Ising asymmetric ladder, with J₁, J₂, J₃, J₄, J₅, J₆ and h

Each cell of an infinite asymmetric ladder has spins a and b, each ±1. A prime marks a spin of the previous cell. The energy is the sum over cells of w = J₁ab + J₂aa′ + J₃bb′ + J₄ab′ + J₅ba′ + J₆aba′b′ − h(a + b). Bound the least energy per cell, E₀, over all sequences, for (J₁, J₂, J₃, J₄, J₅, J₆, h) = (1, −1, −1, −1, 2, 1, 2), (2, 1, 2, 1, −2, 2, 2) and (−1, −2, 3, 4, 2, 4, 7).

Write a cell (a, b) as U = ++, X = +−, Y = −+ or D = −−. A sequence is a walk v → v′ on 4 states, the last cell, and w(x) is the cost of appending x. For any function u, u(v′) − u(v) telescopes, so E₀ ≥ min [w + u(v′) − u(v)] over all steps. Any cycle's mean cost is an upper bound, and the best u reaches the minimum mean cycle.

For (1, −1, −1, −1, 2, 1, 2), no step is cheaper than appending U to Y, so E₀ ≥ 1 + 1 − 1 − 1 − 2 − 1 − 4 = −7. Let fₖ(v) = min [w + fₖ₋₁(v′)], with f₀ = 0, be the least cost of k steps from v.

v | w(U) | w(X) | w(Y) | w(D) | f₁ | f₂ | f₃ | f₄
U | −3 | −5 | 1 | 7 | −5 | −8 | −11 | −16
X | −1 | −3 | 3 | 1 | −3 | −6 | −11 | −16
Y | −7 | 3 | −3 | 7 | −7 | −12 | −15 | −18
D | −1 | 1 | −5 | 5 | −5 | −12 | −17 | −20

Cutting the walk into free pieces of k steps gives E₀ ≥ min fₖ/k = −7, −6, −17/3, −5. Karp's algorithm finds the cycle (UXDY), which gives E₀ ≤ −4, leaving gaps of 33%, 22%, 19%, 11%. Gaps are relative to the full range of the energy per cell, from the minimum to the maximum mean cycle, 9. Take u = min [fₖ + 4k] over k = 0 to 4. Then no excess Δ = w + u(v′) − u(v) + 4 is negative:

v | u | Δ(U) | Δ(X) | Δ(Y) | Δ(D)
U | −1 | 1 | 0 | 2 | 7
X | 0 | 2 | 1 | 3 | 0
Y | −4 | 0 | 11 | 1 | 10
D | −5 | 7 | 10 | 0 | 9

Δ vanishes along Y → U → X → D → Y, which repeats (UXDY), so E₀ = J₄ − J₅ − J₆ = −4. No other cycle ties. A cheapest fault, …(UXDY) Y (UXDY)…, pays 1 on Y → Y. Now vary J₂ alone. As E₀ is concave, certificates at the crossings and limits (not shown) prove the whole table.

a ground state | E₀ | range
(U) | J₂ − 2 | J₂ ≤ −2
(UXDY) | −4 | −2 ≤ J₂ ≤ 0
(UY) | −4 − J₂ | J₂ ≥ 0

For (2, 1, 2, 1, −2, 2, 2), no step is cheaper than appending U to X, so E₀ ≥ 2 + 1 − 2 − 1 − 2 − 2 − 4 = −8.

v | w(U) | w(X) | w(Y) | w(D) | f₁ | f₂ | f₃ | f₄
U | 2 | −2 | −6 | 6 | −6 | −10 | −18 | −24
X | −8 | 4 | −4 | 8 | −8 | −14 | −18 | −26
Y | 0 | −4 | 4 | 0 | −4 | −12 | −18 | −22
D | −2 | −6 | −2 | 10 | −6 | −14 | −20 | −24

So E₀ ≥ min fₖ/k = −8, −7, −20/3, −13/2. Karp's algorithm finds the cycle (UYX), which gives E₀ ≤ −6, leaving gaps of 13%, 6.3%, 4.2%, 3.1%. Gaps are relative to the full range, 16. Take u = min [fₖ + 6k] over k = 0 to 4. Then no excess Δ = w + u(v′) − u(v) + 6 is negative:

v | u | Δ(U) | Δ(X) | Δ(Y) | Δ(D)
U | 0 | 8 | 2 | 0 | 10
X | −2 | 0 | 10 | 4 | 14
Y | 0 | 6 | 0 | 10 | 4
D | −2 | 6 | 0 | 6 | 16

Δ vanishes along X → U → Y → X, which repeats (UYX), so E₀ = (3J₅ − J₁ − J₂ − J₃ − J₄ − J₆ − 2h)/3 = −6. No other cycle ties. A cheapest fault, …(UYX) UX (UYX)…, pays 2 on U → X. Now vary h ≥ 0 alone.

a ground state | E₀ | range
(UYDX) | −5 | 0 ≤ h ≤ 1/2
(UYX) | (−14 − 2h)/3 | 1/2 ≤ h ≤ 5
(UX) | −3 − h | 5 ≤ h ≤ 9
(U) | 6 − 2h | h ≥ 9

For (−1, −2, 3, 4, 2, 4, 7), no step is cheaper than appending U to X, so E₀ ≥ −1 − 2 − 3 − 4 + 2 − 4 − 14 = −26.

v | w(U) | w(X) | w(Y) | w(D) | f₁ | f₂ | f₃ | f₄
U | −4 | −6 | 0 | 10 | −6 | −32 | −38 | −64
X | −26 | 0 | 10 | 16 | −26 | −32 | −58 | −64
Y | −12 | 10 | 0 | 2 | −12 | −18 | −44 | −50
D | −18 | 0 | −6 | 24 | −18 | −26 | −50 | −58

So E₀ ≥ min fₖ/k = −26, −16, −58/3, −16. Karp's algorithm finds the cycle (UX), which gives E₀ ≤ −16, leaving gaps of 25%, 0, 8.3%, 0. Gaps are relative to the full range, 40. Take u = min [fₖ + 16k] over k = 0 to 4. Then no excess Δ = w + u(v′) − u(v) + 16 is negative:

v | u | Δ(U) | Δ(X) | Δ(Y) | Δ(D)
U | 0 | 12 | 0 | 16 | 24
X | −10 | 0 | 16 | 36 | 40
Y | 0 | 4 | 16 | 16 | 16
D | −2 | 0 | 8 | 12 | 40

Δ vanishes along X → U → X, which repeats (UX), so E₀ = J₂ − J₃ − J₆ − h = −16. No other cycle ties. A cheapest fault, …(UX) UUX (UX)…, pays 12 on U → U. Now vary J₅ alone.

a ground state | E₀ | range
(UYDX) | J₅ − 8 | J₅ ≤ −8
(UX) | −16 | −8 ≤ J₅ ≤ 14
(UD) | −2 − J₅ | J₅ ≥ 14